Onsager's bound for 19 ions in an anisotropic harmonic trap

19 classical point ions move in three dimensions, each of charge q = 1. A pair at distance r has the energy qq′/r, and the trap gives each particle (x² + 2y² + 4z²)/2. Enclose the lowest energy E₀.

Bounds are rounded outwards (lower ones down, upper ones up), and the balanced spring constants down. Gaps come from the printed bounds.

Onsager's idea is to smear each charge over a ball of radius a. By Newton's theorem that can only lower the repulsions, and it adds the self-energy 3q²/(5a). The result is a charged fluid, whose energy is convex in its density, so it can't lie below the fluid's equilibrium.

The fluid. A uniform ellipsoid with charge Q = 19 cancels the trap if its semi-axes have the product 3Q/7 = 57/7 and its depolarizing factors are 1/7, 2/7 and 4/7. The semi-axes X, Y, Z = 3.5201, 2.0841, 1.1101 balance spring constants of 0.9998, 1.9997, 3.9993, just below the true ones, which keeps the bound valid. Its energy is 0.9Q² R_F(X², Y², Z²) = 324.9 × 0.4562128 ≈ 148.2235, with Carlson's elliptic integral.

Smearing also raises a particle's trap energy by (7/10)qa². The two costs are least at a³ = (3/7)q, when the ball has the fluid's density, and then total 0.9q²/a. So a = 0.7539, and with the unrounded a each particle costs 1.193717. Subtracting 22.6806 gives E₀ ≥ 125.542.

The best of 300 numerical descents gives 125.542 ≤ E₀ ≤ 126.100. Smearing adds 2.160 to each of its second moments Σqx², which the table compares with the fluid's.
axis | fluid's edge | farthest particle | fluid's moment | crystal's | smeared crystal's
x | 3.52 | 2.80 | 47.09 | 44.37 | 46.53
y | 2.08 | 1.47 | 16.51 | 14.61 | 16.77
z | 1.11 | 0.56 | 4.683 | 2.621 | 4.781

Overlapping balls account for 15.2% of the gap (uncertified, from unrounded values): 43 pairs within 1.51, the closest at 1.12. The rest is the smeared crystal's energy above the fluid's. Relative to the correlation energy, 22.12, by which the crystal undercuts the 148.2235 of the fluid, the gap is 2.5%. Other shapes, each at its best size, do no better:
smearing | lower bound | gap
hollow spheres | 124.41 | 7.6%
Gaussian clouds | 124.77 | 6.0%

By the virial theorem the trap holds a third of E₀, so in any ground state its energy is between 41.847 and 42.034.